Inner projections for two particles on a 4-sphere, with van der Waals repulsion

Two spin-½ fermions on the surface of a 4-sphere in ℝ⁵ have H = −½(∇₁² + ∇₂²) + V, with V = 20/r⁶ along the chord r, for unit radius. E is the lowest level of symmetry ¹D°, whose states are functions of r times (x₁y₂ − x₂y₁)(z₁ − z₂) + (x₁z₂ − x₂z₁)(y₁ − y₂).

Bounds are rounded outwards (lower ones down, upper ones up). Gaps come from the printed numbers.

Write the state as f(r) times the free state with orbital momenta 1 and 2. On f, H = 7 + K + V, and means ⟨…⟩ have the weight r⁷(4 − r²)² on [0, 2]. Here Krᵏ = ¼k(k + 12) rᵏ − k(k + 6) rᵏ⁻², so Kr = −7/r + (13/4)r and Kr² = −16 + 7r². Its levels are 0, 7, 16, … ⟨Krᵏ⟩ = 0 and ⟨r⟩ = 640/429 give ⟨r⁻¹⟩ = 160/231, ⟨r²⟩ = 16/7, ⟨r³⟩ = 512/143, ⟨r⁴⟩ = 40/7, ⟨r⁵⟩ = 2048/221, ⟨r⁶⟩ = 320/21, ⟨r⁷⟩ = 8192/323, ⟨r⁸⟩ = 128/3, ⟨r⁹⟩ = 163840/2261 and ⟨r¹⁰⟩ = 4096/33.

Schwarz's inequality gives V ≥ |g⟩⟨g|/⟨g²/V⟩ for any g. Choosing g = (K − ε)f makes this weaker repulsion solvable: it lifts as many of K's levels above ε as the quadratic form G = ⟨fg⟩ + ⟨g²/V⟩ has negative directions. Try f = 1, with Kf = 0 and 1/V = r⁶/20:
⟨r⁶f²⟩ = ⟨r⁶⟩ = 320/21.
So G = (16/21)ε² − ε, negative from 0 to 1.313. Hence E − 7 ≥ 1.312.

At ε = 2.247, one level must be lifted:
f = 1 − 1.4r + 0.15r²
g = 9.8/r − 4.647 − 1.4042r + 0.71295r²
⟨fg⟩ ≈ −0.962321
⟨g²/V⟩ ≈ 0.962024.
G ≈ −0.000297 < 0, so E − 7 ≥ 2.247. Bazley's projection on 1, 2, 4, 8 and 16 of K's eigenfunctions gives 1.312, 2.107, 2.2578, 2.26165 and 2.26175371.

Building f from the first n of 1, r, r², …, with Rayleigh–Ritz in the same, encloses E − 7. Gaps are relative to V's shift of this level, about 2.26.
n | lower | upper | gap | time
2 | 2.22 | 2.42 | 8.8% | 10 ms
3 | 2.247 | 2.308 | 2.7% | 10 ms
4 | 2.254 | 2.268 | 0.62% | 20 ms
6 | 2.2612 | 2.2626 | 0.062% | 20 ms
8 | 2.26171 | 2.26199 | 0.012% | 30 ms
12 | 2.2617519 | 2.2617595 | 0.00034% | 70 ms
16 | 2.26175415 | 2.26175462 | 2.1×10⁻⁵% | 0.13 s
24 | 2.26175426206 | 2.26175426302 | 4.2×10⁻⁸% | 0.26 s
So 9.26175426206 ≤ E ≤ 9.26175426302.